A local average in the hard-core lattice gas on the square-centred square–octagon lattice

The infinite square-centred square–octagon lattice has sites A to E in each cell (x,y). The bonds are A–B, A–C, A–D, A–E(0,−1), B–C, B–D(−1,0), B–E, C–D, C–E, D–E and their translates, where a bare letter means cell 0. Each site holds n = 0 or 1 particles. The Boltzmann weight has a factor (1 − nᵢnⱼ) for each bond and (1/2)^nᵢ for each site. Bound ⟨nᵢ⟩ on site B, averaged over the lattice's symmetries, in any periodic Gibbs state.

Bounds are rounded outwards (lower ones down, upper ones up), and the gaps between them come from the printed numbers.

Averaging over lattice symmetries keeps a state Gibbs. In a Gibbs state any finite set of free sites has Boltzmann probabilities given its boundary (the Dobrushin–Lanford–Ruelle equations), but the boundary's distribution is unknown. So any quantity's average lies between its least and greatest conditional mean, and terms that average to zero by symmetry may be added to it first. The tables give these conditional means, with one boundary state for each distinct row of means, and in each ⟨X⟩ is the wanted average. Boundary states that break an exclusion, or leave the free sites no allowed state, cannot occur and are left out.

Let site 0 = A be free, with the boundary 1 = B, 2 = C, 3 = D, 4 = E(0,−1). Take X = n₀ and Y = (n₁ + n₃)/2. By symmetry ⟨X⟩ = ⟨Y⟩.
boundary | odds 0:1 | X | Y | X − (X − Y) | X − (1/4)(X − Y)
0000 | 2:1 | 1/3 | 0 | 0 | 1/4
0001 | 1:0 | 0 | 0 | 0 | 0
0010 | 1:0 | 0 | 1/2 | 0.500 | 0.125
1010 | 1:0 | 0 | 1 | 1.000 | 1/4
X − (X − Y) is least at 0000 and 0001, so ⟨X⟩ ≥ 0. X − (1/4)(X − Y) is greatest at 0000 and 1010, so ⟨X⟩ ≤ 1/4.

Let sites 0 = A and 1 = C be free, with the boundary 2 = B, 3 = D, 4 = E(0,−1), 5 = E. Take X = n₀, Y = (n₂ + n₃ + n₄ + n₅)/4 and V = n₅. By symmetry ⟨X⟩ = ⟨Y⟩ and ⟨X⟩ = ⟨V⟩.
boundary | odds 00:01:10 | X | Y | V | X − (4/7)(X − Y) + (1/7)(X − V) | X − (2/7)(X − Y) + (1/7)(X − V)
0000 | 2:1:1 | 1/4 | 0 | 0 | 1/7 | 3/14
0001 | 2:0:1 | 1/3 | 1/4 | 1 | 0.190 | 3/14
0010 | 2:1:0 | 0 | 1/4 | 0 | 1/7 | 0.071
0011 | 1:0:0 | 0 | 1/2 | 1 | 1/7 | 0
0110 | 1:0:0 | 0 | 1/2 | 0 | 0.286 | 0.143
1110 | 1:0:0 | 0 | 3/4 | 0 | 0.429 | 3/14
X − (4/7)(X − Y) + (1/7)(X − V) is least at 0000, 0010 and 0011, so ⟨X⟩ ≥ 1/7. X − (2/7)(X − Y) + (1/7)(X − V) is greatest at 0000, 0001 and 1110, so ⟨X⟩ ≤ 3/14.

Let sites 0 = A, 1 = B and 2 = C be free, with the boundary 3 = D, 4 = E(0,−1), 5 = D(−1,0), 6 = E. Take X = (n₀ + n₁)/2, Y = (n₃ + n₄ + n₅ + n₆)/4, V = (n₀n₅ + n₁n₄)/2 and W = (n₃n₄ + n₅n₆)/2. By symmetry ⟨X⟩ = ⟨Y⟩ and ⟨V⟩ = ⟨W⟩.
boundary | odds 000:001:010:100 | X | Y | V | W | X − (2/7)(X − Y) + (1/7)(V − W) | X − (2/17)(X − Y) + (1/11)(V − W)
0000 | 2:1:1:1 | 1/5 | 0 | 0 | 0 | 1/7 | 3/17
0001 | 2:0:0:1 | 1/6 | 1/4 | 0 | 0 | 0.190 | 3/17
0010 | 2:1:0:1 | 1/8 | 1/4 | 1/8 | 0 | 0.179 | 0.151
0011 | 2:0:0:1 | 1/6 | 1/2 | 1/6 | 1/2 | 0.214 | 0.176
0101 | 1:0:0:0 | 0 | 1/2 | 0 | 0 | 1/7 | 0.059
0111 | 1:0:0:0 | 0 | 3/4 | 0 | 1/2 | 1/7 | 0.043
X − (2/7)(X − Y) + (1/7)(V − W) is least at 0000, 0101 and 0111, so ⟨X⟩ ≥ 1/7. X − (2/17)(X − Y) + (1/11)(V − W) is greatest at 0000 and 0001, so ⟨X⟩ ≤ 3/17.

Let sites 0 = A, 1 = C and 2 = E be free, with the boundary 3 = B, 4 = D, 5 = E(0,−1), 6 = A(0,1). Take X = (n₀ + n₂)/2, Y = (n₃ + n₄ + n₅ + n₆)/4 and V = (n₃ + n₄)/2. By symmetry ⟨X⟩ = ⟨Y⟩ and ⟨X⟩ = ⟨V⟩.
boundary | odds 000:001:010:100:101 | X | Y | V | X − (7/22)(X − Y) − (3/22)(X − V) | X − (3/7)(X − Y) + (3/14)(X − V)
0000 | 4:2:2:2:1 | 3/11 | 0 | 0 | 0.149 | 3/14
0001 | 2:0:1:1:0 | 1/8 | 1/4 | 0 | 13/88 | 0.205
0011 | 2:0:1:0:0 | 0 | 1/2 | 0 | 0.159 | 3/14
0100 | 1:0:0:0:0 | 0 | 1/4 | 1/2 | 13/88 | 0
0101 | 1:0:0:0:0 | 0 | 1/2 | 1/2 | 0.227 | 0.107
0111 | 1:0:0:0:0 | 0 | 3/4 | 1/2 | 0.307 | 3/14
1100 | 1:0:0:0:0 | 0 | 1/2 | 1 | 0.295 | 0
1101 | 1:0:0:0:0 | 0 | 3/4 | 1 | 0.375 | 0.107
1111 | 1:0:0:0:0 | 0 | 1 | 1 | 0.455 | 3/14
X − (7/22)(X − Y) − (3/22)(X − V) is least at 0001 and 0100, so ⟨X⟩ ≥ 13/88. X − (3/7)(X − Y) + (3/14)(X − V) is greatest at 0000, 0011 and two other rows, so ⟨X⟩ ≤ 3/14.

Using every such identity gives a linear program for the boundary states' probabilities. Each row below adds one set of free sites, which replaces any that it contains. Gaps are relative to |⟨nᵢ⟩|, which is 0.165 at the last row's midpoint.
region added | unknowns | ⟨nᵢ⟩ ≥ | ⟨nᵢ⟩ ≤ | gap | time
each single site | 11 | 0.142 | 0.201 | 36% | 0.01 s
A, C | 8 | 0.142 | 0.188 | 28% | <0.01 s
A, B | 18 | 0.142 | 0.171 | 18% | 0.01 s
E(0,−1), A | 29 | 0.142 | 0.171 | 18% | 0.02 s
A, C, E | 30 | 0.153 | 0.171 | 11% | 0.02 s
A, B, C | 27 | 0.153 | 0.171 | 11% | 0.02 s
A, B, C, D | 23 | 0.157 | 0.171 | 8.5% | 0.01 s
A, B, C, D, E | 17 | 0.157 | 0.171 | 8.5% | <0.01 s
A, B, C, D, E, A(0,1) | 26 | 0.1628 | 0.1667 | 2.4% | 0.01 s
A, B, C, D, E, A(0,1), C(0,1) | 26 | 0.1629 | 0.1667 | 2.3% | 0.02 s

In row 10, the range is [0.1081, 0.2728] from one region and its own symmetries alone, [0.1628, 0.1667] with identities between single sites and [0.1629, 0.1667] with those between pairs. With the weight (1/2)^(nᵢ) changed to w^(nᵢ), row 10 gives [0.1053, 0.1058] at w = 1/5, [0.1369, 0.1385] at w = 1/3, [0.1814, 0.1880] at w = 2/3 and [0.1930, 0.2021] at w = 4/5.